Contact forces on a line: energy bounds for AAB, AAC and AABC with masses 2 : 3 : 1

Particles on a continuous line, at zero total momentum, have H = Σpᵢ²/2mᵢ − Σgᵢⱼ δ(xᵢ − xⱼ), with ħ = 1, masses m_A = 2, m_B = 3 and m_C = 1, and couplings g_AA = −1, g_AB = 1, g_AC = 2 and g_BC = −1. Like particles are bosons. Bound the bottom E of the spectrum of AAB, AAC and AABC, and test its stability.

Bounds given as decimals are rounded outwards (lower ones down, upper ones up), and decimal values of ε down. Percentages come from the printed numbers.

Pairs. If the kinetic energy is shared out as Σaᵢⱼpᵢⱼ², with pᵢⱼ conjugate to xᵢ − xⱼ, each attractive pair contributes at least −g²/4a. With μ the reduced mass, the naive a = 1/[2μ(N − 1)], for N particles, drops the pairs' overall motion, and Hall and Post's a = (mᵢ + mⱼ)/(2μΣm) does not. Their optimized version also mixes spectators' momenta into each pᵢⱼ (particles are numbered alphabetically). Percentages are gaps to the best upper bound, relative to its size.
For AAB, the attractive pairs AB get a = 5/24 and E ≥ 2 × (−6/5) = −12/5 (216%), or a = 25/84 and E ≥ 2 × (−21/25) = −42/25 (121%). With p₁₃ = (p₁ − p₃)/2 − (30/103)p₂, the shares can be a = 0.39925, rounded down, and E ≥ −1.2524 (65%).
For AAC, the attractive pairs AC get a = 3/8 and E ≥ 2 × (−8/3) = −16/3 (148%), or a = 9/20 and E ≥ 2 × (−20/9) = −40/9 (107%). With p₁₃ = (p₁ − p₃)/2 − (2/17)p₂, the shares can be a = 0.6541, rounded down, and E ≥ −3.058 (42%).
For AABC, the attractive pairs AB and AC get a = (5/36, 1/4) and E ≥ 2 × (−9/5) + 2 × (−4) = −58/5 (287%), or a = (25/96, 9/32) and E ≥ 2 × (−24/25) + 2 × (−32/9) ≥ −9.032 (201%). With p₁₃ = (p₁ − p₃)/2 − (21/290)p₂ + (31/290)p₄ and p₁₄ = (p₁ − p₄)/2 − (9/314)p₂ + (43/314)p₃, the shares can be a = (0.27526, 0.57156), rounded down, and E ≥ −5.316 (77%).

Orderings. Cut space into the orderings of the particles, and split each contact's g into shares y and y′ for the two orderings that meet there. In one ordering, give the particles numbers u that step up by y from left to right. Completing the squares |∂ᵢΨ + 2mᵢuᵢΨ|², with Σmu shifted to 0, absorbs those shares and leaves the energy ε = −2[Σmu² − (Σmu)²/Σm], so E ≥ min ε. One choice is y = g/2. Another is Barta's, 2mᵢuᵢ = −∂ᵢ ln ψ for ψ = exp(−Σκᵢⱼ|xᵢ − xⱼ|) with κ = μg, and then ε is ψ's local energy. Mirror images are counted together.
For AAB, κ = −1 (AA) and 6/5 (AB).
ordering | ε for y = g/2 | 2mu from ψ | its ε
AAB | −5/7 | −1/5, −11/5, 12/5 | −109/50
ABA | −2 | −1/5, 0, 1/5 | −1/50
Halving is limited by ABA, where u = (0, 1/2, 1) and E ≥ −2[11/4 − (7/2)²/7] = −2 (163%). Barta's choice is limited by AAB, and gives E ≥ −109/50 (187%).
For AAC, κ = −1 (AA) and 4/3 (AC).
ordering | ε for y = g/2 | 2mu from ψ | its ε
AAC | −7/5 | −1/3, −7/3, 8/3 | −89/18
ACA | −8 | −1/3, 0, 1/3 | −1/18
Halving is limited by ACA, where u = (0, 1, 2) and E ≥ −2[9 − 5²/5] = −8 (272%). Barta's choice is limited by AAC, and gives E ≥ −89/18 (130%).
For AABC, κ = −1 (AA), 6/5 (AB), 4/3 (AC) and −3/4 (BC).
ordering | ε for y = g/2 | 2mu from ψ | its ε
AABC | −15/16 | −23/15, −53/15, 63/20, 23/12 | −7.200
AACB | −23/16 | −23/15, −53/15, 41/12, 33/20 | −10.000
ABAC | −95/16 | −23/15, 3/4, −17/15, 23/12 | −2.840
ABCA | −39/16 | −23/15, 3/4, −3/4, 23/15 | −1.551
ACAB | −263/16 | −23/15, 3/4, −13/15, 33/20 | −1.511
BAAC | −2 | −33/20, 13/15, −17/15, 23/12 | −2.800
Halving is limited by ACAB, where u = (0, 1, 2, 5/2) and E ≥ −2[111/4 − (25/2)²/8] = −263/16 (448%). Barta's choice is limited by AACB, and gives E ≥ −10.000 (233%).

Best shares. Maximizing min ε, with y + y′ ≥ g at each contact, is a convex problem, whose solution is rounded here. The last column compares its multipliers with the orderings' probabilities in the best one-term trial state, each rounded so that they add up to 1. For AAB:
ordering | y | ε | probability
AAB | −0.39, 0.65 | −1.0140 | 0.646 / 0.423
ABA | 0.35, 0.35 | −0.9800 | 0.354 / 0.577
So E ≥ −1.0140, and with six decimals in y, E ≥ −1.0020 (32%, 0.05 s).
For AAC:
ordering | y | ε | probability
AAC | −0.47, 1.42 | −2.689 | 0.710 / 0.511
ACA | 0.58, 0.58 | −2.692 | 0.290 / 0.489
So E ≥ −2.692, and with six decimals in y, E ≥ −2.690 (25%, 0.01 s).
For AABC:
ordering | y | ε | probability
AABC | −0.5, 1.1, −0.01 | −3.374 | 0.086 / 0.073
AACB | −0.5, 1.59, −0.99 | −3.399 | 0.226 / 0.081
ABAC | 0.58, −0.1, 1.11 | −3.396 | 0.157 / 0.200
ABCA | 0.84, −0.5, 0.89 | −3.441 | 0.148 / 0.200
ACAB | 0.56, 0.41, 0.16 | −3.380 | 0.164 / 0.223
BAAC | 0.42, −0.5, 1.44 | −3.390 | 0.219 / 0.223
So E ≥ −3.441, and with six decimals in y, E ≥ −3.397 (13%, 0.03 s).

Upper bounds. The state exp(−Σ c × gap between neighbours) is continuous if each rate c depends only on the two groups that the gap separates, and an ordering then has weight Π1/c, as does its mirror image.
For AAB, ψ has c = 1/5 (A|AB) and 12/5 (B|AA), and the weighted mean of its ε gives E ≤ −23/70. Rates (0.77, 2.1) give −0.7193, and a sum of six such terms gives −0.7591 (0.5 s).
For AAC, ψ has c = 1/3 (A|AC) and 8/3 (C|AA), and the weighted mean of its ε gives E ≤ −31/30. Rates (1.2, 2.3) give −2.043, and a sum of six such terms gives −2.150 (0.2 s).
For AABC, ψ has c = 23/15 (A|ABC), 33/20 (B|AAC), 23/12 (C|AAB), 76/15 (AA|BC) and 47/60 (AB|AC), and the weighted mean of its unrounded ε gives E ≤ −2.575. Rates (2, 1.8, 2, 4.4, 1.6) give −2.893, and a sum of six such terms gives −3.000 (1.8 s).

Result. The same method bounds the fragments, whose energies are the break-up thresholds. For AAB, −1.0020 ≤ E ≤ −0.7591. The thresholds obey E(AB) ≥ −3/5 and E(AA) ≥ 0, so AAB is stable by at least 0.15. For AAC, −2.690 ≤ E ≤ −2.150. The thresholds obey E(AC) ≥ −4/3 and E(AA) ≥ 0, so AAC is stable by at least 0.81. For AABC, −3.397 ≤ E ≤ −3.000. The thresholds obey E(AAC) ≥ −2.690, E(AC) + E(AB) ≥ −1.934, E(ABC) ≥ −1.672 and E(AAB) ≥ −1.002, and the rest are no lower than the last, so AABC is stable by at least 0.31.